Casimir bounds for Fe₈Mn₄ as a ring of 11 with one edge capped

Sites 1…5, 9, 10, 11 are Fe³⁺ (s = 5/2); sites 6, 7, 8, 12 are Mn³⁺ (s = 2). H = Σ J Sᵢ·Sⱼ over 13 bonds (model values, cm⁻¹):
J = 50 on 1–2, 1–11, 2–3, 3–4, 4–5, 9–10, 10–11
J = 30 on 1–12, 2–12
J = 20 on 5–6, 6–7, 7–8, 8–9
Bound E₀, the lowest of its 1.0×10⁹ energies, by splitting H into solvable pieces.

Bounds, including those in the coupled state's steps, are rounded outwards (lower ones down, upper ones up). Gaps, the slack and its shares come from the printed numbers.

If H is a sum of pieces, E₀ is at least the sum of their lowest eigenvalues. S(A) sums the spins on the sites A, so S(A)² = Σ s(s+1) + 2Σ Sᵢ·Sⱼ. Two such spins of sizes a and b, coupled to c (written a ⊗ b → c), have S(A)·S(B) = [c(c+1) − a(a+1) − b(b+1)]/2. Images are under (1 2)(3 11)(4 10)(5 9)(6 8).

Minimizing each bond, E₀ ≥ −7×50×(5/2)×(5/2 + 1) − 2×30×2×(5/2 + 1) − 2×20×2×(5/2 + 1) − 2×20×2×(2 + 1) = −4002.5. That would need S₁·S(2,11,12) = −2×8.75 − 7 = −24.5, below its minimum −20.

A star is a site with some of its neighbours. A linear program shares the couplings among stars:
  25 S₁·S(2,11,12) ≥ −25×(5/2)×(7 + 1) = −500; likewise S₂·S(1,3,12)
  5 S₁·S(11,12) ≥ −5×(5/2)×(9/2 + 1) = −68.75; likewise S₂·S(3,12)
  20 S₃·S(2,4) ≥ −20×(5/2)×(5 + 1) = −300; likewise S₁₁·S(1,10)
  30 S₄·S(3,5) ≥ −30×(5/2)×(5 + 1) = −450; likewise S₁₀·S(9,11)
  20 S₅·S(4,6) ≥ −20×(5/2)×(9/2 + 1) = −275; likewise S₉·S(8,10)
  20 S₇·S(6,8) ≥ −20×2×(4 + 1) = −200
Pairs in several pieces get their full J: 2×25 = 50 on 1–2; 25 + 20 + 5 = 50 on 1–11; 25 + 5 = 30 on 1–12; 30 + 20 = 50 on 3–4, 4–5 (and pairs equivalent by symmetry). So E₀ ≥ −2×500 − 2×68.75 − 2×300 − 2×450 − 2×275 − 200 = −3387.5. No weights do better: ⟨Sᵢ·Sⱼ⟩ = −6.25 on 1–2, 3–4, 10–11; −8.75 on 1–11, 2–3, 4–5, 9–10; −5 on 1–12, 2–12, 5–6, 6–7, 7–8, 8–9 obeys all such inequalities at this energy. But it makes S(1,2,12)² = 23.5 + 2×(−6.25 − 2×5) = −9, below its minimum 0.

Adding triangles:
  10 S₁·S(2,11) ≥ −10×(5/2)×(5 + 1) = −150; likewise S₂·S(1,3)
  15 S(1,2,12)² ≥ 0
  20 S₃·S(2,4) ≥ −20×(5/2)×(5 + 1) = −300; likewise S₁₁·S(1,10)
  30 S₄·S(3,5) ≥ −30×(5/2)×(5 + 1) = −450; likewise S₁₀·S(9,11)
  20 S₅·S(4,6) ≥ −20×(5/2)×(9/2 + 1) = −275; likewise S₉·S(8,10)
  20 S₇·S(6,8) ≥ −20×2×(4 + 1) = −200
  20 S₁·S₁₁ ≥ −20×(5/2)×(5/2 + 1) = −175; likewise S₂·S₃
Pairs in several pieces get their full J: 30 + 2×10 = 50 on 1–2; 2×20 + 10 = 50 on 1–11; 30 + 20 = 50 on 3–4, 4–5 (and pairs equivalent by symmetry). Subtract the squares' s(s+1) terms, 30×8.75 + 15×6 = 352.5. So E₀ ≥ −2×150 − 2×300 − 2×450 − 2×275 − 200 − 2×175 − 352.5 = −3252.5.

S(A)², S(B)² and S(A)·S(B) commute, so mixed pieces are solvable too, bonded or not:
  −2 S(3,11)·S(1,2,12) + 4.6 S(1,2,12)² is least at 5 ⊗ 1 → 6: −2×5 + 4.6×2 = −0.8
  18.8 S₁·S(2,11,12) + 3.9 S(2,11,12)² is least at 5/2 ⊗ 6 → 7/2: 18.8×(−17.5) + 3.9×42 = −165.2 [2 images]
  1.6 S₁·S(2,11) − 2.9 S(2,11)² is least at 5/2 ⊗ 5 → 5/2: 1.6×(−15) − 2.9×30 = −111 [2 images]
  20 S₃·S(2,4) ≥ −20×(5/2)×(5 + 1) = −300; likewise S₁₁·S(1,10)
  30 S₄·S(3,5) ≥ −30×(5/2)×(5 + 1) = −450; likewise S₁₀·S(9,11)
  20 S₅·S(4,6) ≥ −20×(5/2)×(9/2 + 1) = −275; likewise S₉·S(8,10)
  20 S₇·S(6,8) ≥ −20×2×(4 + 1) = −200
  −5.8 S₁₂·S(1,11) + 5.8 S(1,11)² is least at 2 ⊗ 1 → 3: −5.8×2 + 5.8×2 = 0 [2 images]
Pairs in several pieces get their full J: 2×18.8 + 9.2 + 2×1.6 = 50 on 1–2; 7.8 − 2 − 5.8 = 0 on 1–3, 3–12; 20 + 18.8 + 11.6 + 1.6 − 2 = 50 on 1–11; 18.8 + 9.2 + 7.8 − 5.8 = 30 on 1–12; 30 + 20 = 50 on 3–4, 4–5 (and pairs equivalent by symmetry). Subtract the squares' s(s+1) terms, 36.4×8.75 + 12.4×6 = 392.9. So E₀ ≥ −0.8 − 2×165.2 − 2×111 − 2×300 − 2×450 − 2×275 − 200 − 392.9 = −3196.1.

Any state's mean energy bounds E₀ from above. A collinear state with 2, 4, 6, 9, 11 down frustrates 1–12, 7–8 and gives −7×312.5 − 150 − 2×100 − 80 + 80 + 150 = −2387.5. In a coupled state Sᵢ acts as gᵢS(A) (projection theorem), with g = 1 at first. Joining A to B adds the energy K times the product S(A)·S(B), where K = Σ J gᵢgⱼ over the bonds between them:
  Align S(3,5) to 5: g = 1/2.
  Align S(8,10) to 9/2: g = 4/9 for s = 2 and 5/9 for s = 5/2.
  S(8,10) with S₉, 9/2 ⊗ 5/2 → 2: product (6 − 24.75 − 8.75)/2 = −13.75, K = 20×(4/9) + 50×(5/9) = 110/3, energy −3025/6; g scales by (24.75 − 13.75)/6 = 11/6 and −5/6.
  S(3,5) with S₄, 5 ⊗ 5/2 → 5/2: product (8.75 − 30 − 8.75)/2 = −15, K = 2×50×(1/2) = 50, energy −750; g scales by (30 − 15)/8.75 = 12/7 and −5/7.
  S₆ with S₇, 2 ⊗ 2 → 1: product (2 − 6 − 6)/2 = −5, K = 20, energy −100; g scales by 1/2 and 1/2.
  S₁ with S(8,9,10), 5/2 ⊗ 2 → 9/2: product (24.75 − 8.75 − 6)/2 = 5, K = 0, energy 0; g scales by (8.75 + 5)/24.75 = 5/9 and 4/9.
  S(1,8,9,10) with S₁₁, 9/2 ⊗ 5/2 → 2: product (6 − 24.75 − 8.75)/2 = −13.75, K = 50×(5/9) + 50×(110/243) = 12250/243, energy < −693.15; g scales by (24.75 − 13.75)/6 = 11/6 and −5/6.
  S(1,8,9,10,11) with S₁₂, 2 ⊗ 2 → 3: product (12 − 6 − 6)/2 = 0, K = 30×(55/54) = 275/9, energy 0; g scales by 1/2 and 1/2.
  S₂ with S(6,7), 5/2 ⊗ 1 → 7/2: product (15.75 − 8.75 − 2)/2 = 2.5, K = 0, energy 0; g scales by (8.75 + 2.5)/15.75 = 5/7 and 2/7.
  S(1,8…12) with S(3,4,5), 3 ⊗ 5/2 → 11/2: product (35.75 − 12 − 8.75)/2 = 7.5, K = 0, energy 0; g scales by (12 + 7.5)/35.75 = 6/11 and 5/11.
  S(1,3,4,5,8…12) with S(2,6,7), 11/2 ⊗ 7/2 → 2: product (6 − 35.75 − 15.75)/2 = −22.75, K = 50×(5/18)×(5/7) + 50×(30/77)×(5/7) + 20×(1/7)×(30/77) + 20×(1/7)×(44/243) + 30×(3/11)×(5/7) > 31.3099, energy < −712.30.
So E₀ ≤ −3025/6 − 750 − 100 − 693.15 − 712.30 < −2759.6, with S = 2.

method | certified E₀ | relative gap to −2964.3
13 bonds | ≥ −4002.5 | 35%
+ 18 stars | ≥ −3387.5 | 14%
+ 1 triangle | ≥ −3252.5 | 9.7%
14 pieces as above | ≥ −3196.1 | 7.8%
best mixed pieces found on pairs, ≤ 6 connected sites, stars or bicliques (0.5 s) | ≥ −3192.3 | 7.7%
SDP, ⟨O†O⟩ ≥ 0 for O linear in the spins (36 moments, <0.1 s) | ≥ −3572.5 | 21%
SDP, O quadratic (1167 moments, 1 s) | ≥ −2992.7 | 0.96%
collinear | ≤ −2387.5 | 19%
coupled | ≤ −2759.6 | 6.9%
matrix-product state (80 multiplets kept, S = 1, 3 s) | ≤ −2964.3 | 0

Uncertified ⟨Sᵢ·Sⱼ⟩, averaged over images, in the matrix-product state (coupled state in brackets): −5.37 (−4.51) on 1–2, −7.29 (−6.99) on 1–11, −2.12 (−2.22) on 1–12, −7.01 (−6.86) on 3–4, −7.55 (−7.57) on 4–5, −5.05 (−3.69) on 5–6, −4.52 (−2.79) on 6–7. The last split's slack, −2964.3 + 3196.1 = 231.8, divides among its pieces by how far their means in that state (from unrounded correlations) exceed their minima:
piece | mean | minimum | share with images
20 S₅·S(4,6) | −252 | −275 | 20%
−5.8 S₁₂·S(1,11) + 5.8 S(1,11)² | 18.3 | 0 | 16%
1.6 S₁·S(2,11) − 2.9 S(2,11)² | −95 | −111 | 14%
20 S₃·S(2,4) | −286 | −300 | 12%
30 S₄·S(3,5) | −437 | −450 | 11%
−2 S(3,11)·S(1,2,12) + 4.6 S(1,2,12)² | 25 | −0.8 | 11%
20 S₇·S(6,8) | −181 | −200 | 8%
18.8 S₁·S(2,11,12) + 3.9 S(2,11,12)² | −156.2 | −165.2 | 8%